Can one electron bind four equal nuclei as two crossed pairs? Bounding the critical charge with a few certificates

An electron moves around these fixed nuclei, whose positions in bohr are R times these (x, y, z):
  1: charge 1 at (0.5, 0, 0.6)
  2: charge 1 at (0, 0.5, −0.6)
  3: charge 1 at (0, −0.5, −0.6)
  4: charge 1 at (−0.5, 0, 0.6)
E(R) is the ground-state energy. In atomic units, without the constant repulsion between the nuclei, H = −∇²/2 + V, where V is the sum over the nuclei of −(charge)/(distance from the nucleus). Write Δ for ∇².

The nuclei repel with an energy C/R, where C, the sum of their inverse distances at R = 1, is just over 4.871. If every nucleus has charge Z ≤ 2 instead, and all distances are divided by Z, the total energy is Z²(E(R) + ZC/R). An atom and bare nuclei far apart have −Z²/2. So the shape is bound only if
  ZC < −R(E(R) + 1/2).
Variational calculations with many Gaussians find the right side largest near R = 2, where E ≈ −1.9905 makes it 2.981 (computed). So the condition can be met up to about Z = 0.612. The task is to prove, without a basis set, that the right side is at most K = 3.1 for every R up to 10.

A few values of R are enough. With lengths in units of R, R²H is the kinetic energy plus R times a fixed potential, so R²E(R) is a minimum of linear functions of R. It is therefore concave, and lies above its chords. It is 0 at R = 0. The claim is that it lies above the parabola −R²/2 − KR. If a proved bound E ≥ e puts it above by a margin
  m = R²(1/2 + e) + KR,
call √(2m) that point's radius. The chord between two points R₁ < R₂ stays above the parabola if R₂ − R₁ is at most the sum of their radii, since the tangent from each point touches the parabola one radius away. So it is enough to cover the range from 0 to 10 with intervals of these radii, the last of them centred at 10 or beyond.

The local energy of φ = exp(−S) is
  W = Hφ/φ = V + ΔS/2 − |∇S|²/2.
For any state ψ, integration by parts gives ⟨ψ|H − W|ψ⟩ = ∫|∇ψ − ψ∇φ/φ|²/2 ≥ 0, so E ≥ inf W (Barta's inequality). Here S must be finite inside the region. It may have cusps, but no kink across a surface, which would add a delta function to W. “Proved” means that W ≥ the bound was verified for all configurations by interval arithmetic on boxes, with 1/r as a coordinate far away, and with each pole bounded through its coefficient. Proved bounds on E, and their radii, are rounded down.

Terms that are alike share a coefficient, and are written as sums:
  Σ is over all the nuclei
  Σ_K is over the pairs (1, 4) and (2, 3), 1.0R apart
  Σ_L is over the pairs (1, 2), (1, 3), (2, 4) and (3, 4), 1.4R apart
Inside a sum, a is the electron's distance from the first nucleus and b from the second. So |∇a| = 1 and Δa = 2/a, and c = ∇a·∇b is the cosine of the angle between the directions to the two nuclei. Also r² = x² + y² + z².

Each new term in S comes from a scan of simple ones, with constants sized from the charges and the variational calculation at that R. Every candidate in turn is added, with all the coefficients roughly optimized, and one is picked by how much of the gap to the computed E it closes, with a penalty for its length. The other candidates shown are sampled afterwards, favouring those that gain, but leaving out any that beat it or nearly tie.

Round 1. Try R = 0.6. There E ≈ −4.28 (computed), which would allow a radius of 1.0. With only the term Σ(a), S loses too much of the margin. Try about 19 candidates for another term, including these:
  term | best bound | radius
  ln(Σ(1/(3 + a)⁴)) | −4.58 | 0.88
  ln(Σ(exp(−a))) | −4.40 | 0.95
Keep ln(Σ(exp(−a))).
With S = 0.001 Σ(a) − 2.6 ln(Σ(exp(−a))), E ≥ −4.41 is proved.
So m = 0.6²(1/2 − 4.41) + 3.1×0.6 ≈ 0.452, and the radius is at least 0.95, which reaches from 0 to 1.55. The intervals now reach R = 1.55.

Round 2. Step beyond the intervals by about the last radius, and try R = 2.4. There E ≈ −1.742 (computed), which would allow a radius of 0.76. The terms so far give at best −1.820 (computed), which loses too much of the margin. Try about 80 candidates for another term, including these:
  term | best bound | radius
  ln(Σ(exp(−2a))) | −1.790 | 0.14
  1/(2 + r²) | −1.813 | none
  ln(Σ(1/(10 + a²))) | −1.809 | none
  Σ(a²/(5 + a)) | −1.818 | none
Keep ln(Σ(exp(−2a))). That is still too low, so try about 90 candidates for another term, including these:
  term | best bound | radius
  Σ_L(1/(5 + ab)) | −1.782 | 0.33
  Σ(√(2 + a²)) | −1.779 | 0.38
  Σ_L(ln(0.5 + ab)) | −1.788 | 0.21
  Σ_L(ln(2 + ab)) | −1.785 | 0.28
Keep Σ(√(2 + a²)). That is still too low, so try about 70 candidates for another term, including these:
  term | best bound | radius
  Σ(ln(0.5 + a²)) | −1.777 | 0.41
  Σ_K(1/(5 + ab)) | −1.774 | 0.45
  Σ_L((a − b)⁴) | −1.770 | 0.50
Keep Σ_L((a − b)⁴). That is still too low, so try about 70 candidates for another term, including these:
  term | best bound | radius
  z²/√(2 + r²) | −1.7674 | 0.53
  Σ_K((a − b)⁴) | −1.7684 | 0.52
  Σ_L(ln(a² + b²)) | −1.7638 | 0.57
Keep Σ_L(ln(a² + b²)).
With S = 0.068 Σ(a) − 1.13 ln(Σ(exp(−a))) + 0.06 ln(Σ(exp(−2a))) + 0.1 Σ(√(2 + a²)) − 0.0003 Σ_L((a − b)⁴) − 0.02 Σ_L(ln(a² + b²)), E ≥ −1.766 is proved.
So m = 2.4²(1/2 − 1.766) + 3.1×2.4 ≈ 0.148, and the radius is at least 0.54, which reaches from 1.86 to 2.94. That leaves a hole between 1.55 and 1.86.

Round 3. Try R = 1.7, inside the hole. There E ≈ −2.237 (computed), which would allow a radius of 0.71.
With S = 0.01 Σ(a) − 1.46 ln(Σ(exp(−a))) + 0.06 ln(Σ(exp(−2a))) + 0.14 Σ(√(2 + a²)) − 0.0004 Σ_L((a − b)⁴) − 0.005 Σ_L(ln(a² + b²)), E ≥ −2.26 is proved.
So m = 1.7²(1/2 − 2.26) + 3.1×1.7 ≈ 0.184, and the radius is at least 0.6, which reaches from 1.1 to 2.3. The intervals now reach R = 2.94.

Round 4. Step beyond the intervals by about the last radius, and try R = 3.5. There E ≈ −1.319 (computed), which would allow a radius of 1.3.
With S = 0.033 Σ(a) − ln(Σ(exp(−a))) + 0.07 ln(Σ(exp(−2a))) + 0.12 Σ(√(2 + a²)) − 0.00018 Σ_L((a − b)⁴) − 0.03 Σ_L(ln(a² + b²)), E ≥ −1.357 is proved.
So m = 3.5²(1/2 − 1.357) + 3.1×3.5 ≈ 0.352, and the radius is at least 0.83, which reaches from 2.67 to 4.33. The intervals now reach R = 4.33.

Round 5. Step beyond the intervals by about the last radius, and try R = 5. There E ≈ −1.032 (computed), which would allow a radius of 2.1. The terms so far give at best −1.083 (computed), which loses too much of the margin. Try about 50 candidates for another term, including these:
  term | best bound | radius
  Σ_K((a − b)⁴) | −1.061 | 1.7
  Σ_K(ab/(5 + a + b)) | −1.079 | 1.4
  Σ_K(ab/(2 + a + b)) | −1.080 | 1.4
Keep Σ_K((a − b)⁴).
With S = 0.064 Σ(a) − 0.91 ln(Σ(exp(−a))) + 0.08 ln(Σ(exp(−2a))) + 0.06 Σ(√(2 + a²)) − 0.00006 Σ_L((a − b)⁴) − 0.03 Σ_L(ln(a² + b²)) − 0.00013 Σ_K((a − b)⁴), E ≥ −1.062 is proved.
So m = 5²(1/2 − 1.062) + 3.1×5 ≈ 1.45, and the radius is at least 1.7, which reaches from 3.3 to 6.7. The intervals now reach R = 6.7.

Round 6. Step beyond the intervals by about the last radius, and try R = 8. There E ≈ −0.809 (computed), which would allow a radius of 3.2.
With S = 0.017 Σ(a) − 0.99 ln(Σ(exp(−a))) + 0.08 ln(Σ(exp(−2a))) + 0.04 Σ(√(2 + a²)) − 0.00001 Σ_L((a − b)⁴) + 0.05 Σ_L(ln(a² + b²)) − 0.000025 Σ_K((a − b)⁴), E ≥ −0.837 is proved.
So m = 8²(1/2 − 0.837) + 3.1×8 ≈ 3.23, and the radius is at least 2.54, which reaches from 5.46 to 10.54. The intervals now reach R = 10.54.

Round 7. The end of the range needs a certificate of its own, so try R = 10. There E ≈ −0.745 (computed), which would allow a radius of 3.6.
With S = 0.006 Σ(a) − 1.02 ln(Σ(exp(−a))) + 0.08 ln(Σ(exp(−2a))) + 0.03 Σ(√(2 + a²)) − 0.000005 Σ_L((a − b)⁴) + 0.1 Σ_L(ln(a² + b²)) − 0.00001 Σ_K((a − b)⁴), E ≥ −0.766 is proved.
So m = 10²(1/2 − 0.766) + 3.1×10 ≈ 4.40, and the radius is at least 2.96, which reaches from 7.04 to 12.96. The intervals now reach R = 12.96.

These 7 certificates prove E(R) ≥ −1/2 − 3.1/R for all R ≤ 10. So at none of those sizes can one electron bind this shape if 0.637 ≤ Z ≤ 2, where the lower end is just over K/C. In particular, H₄³⁺ is not bound in this shape at any of these sizes.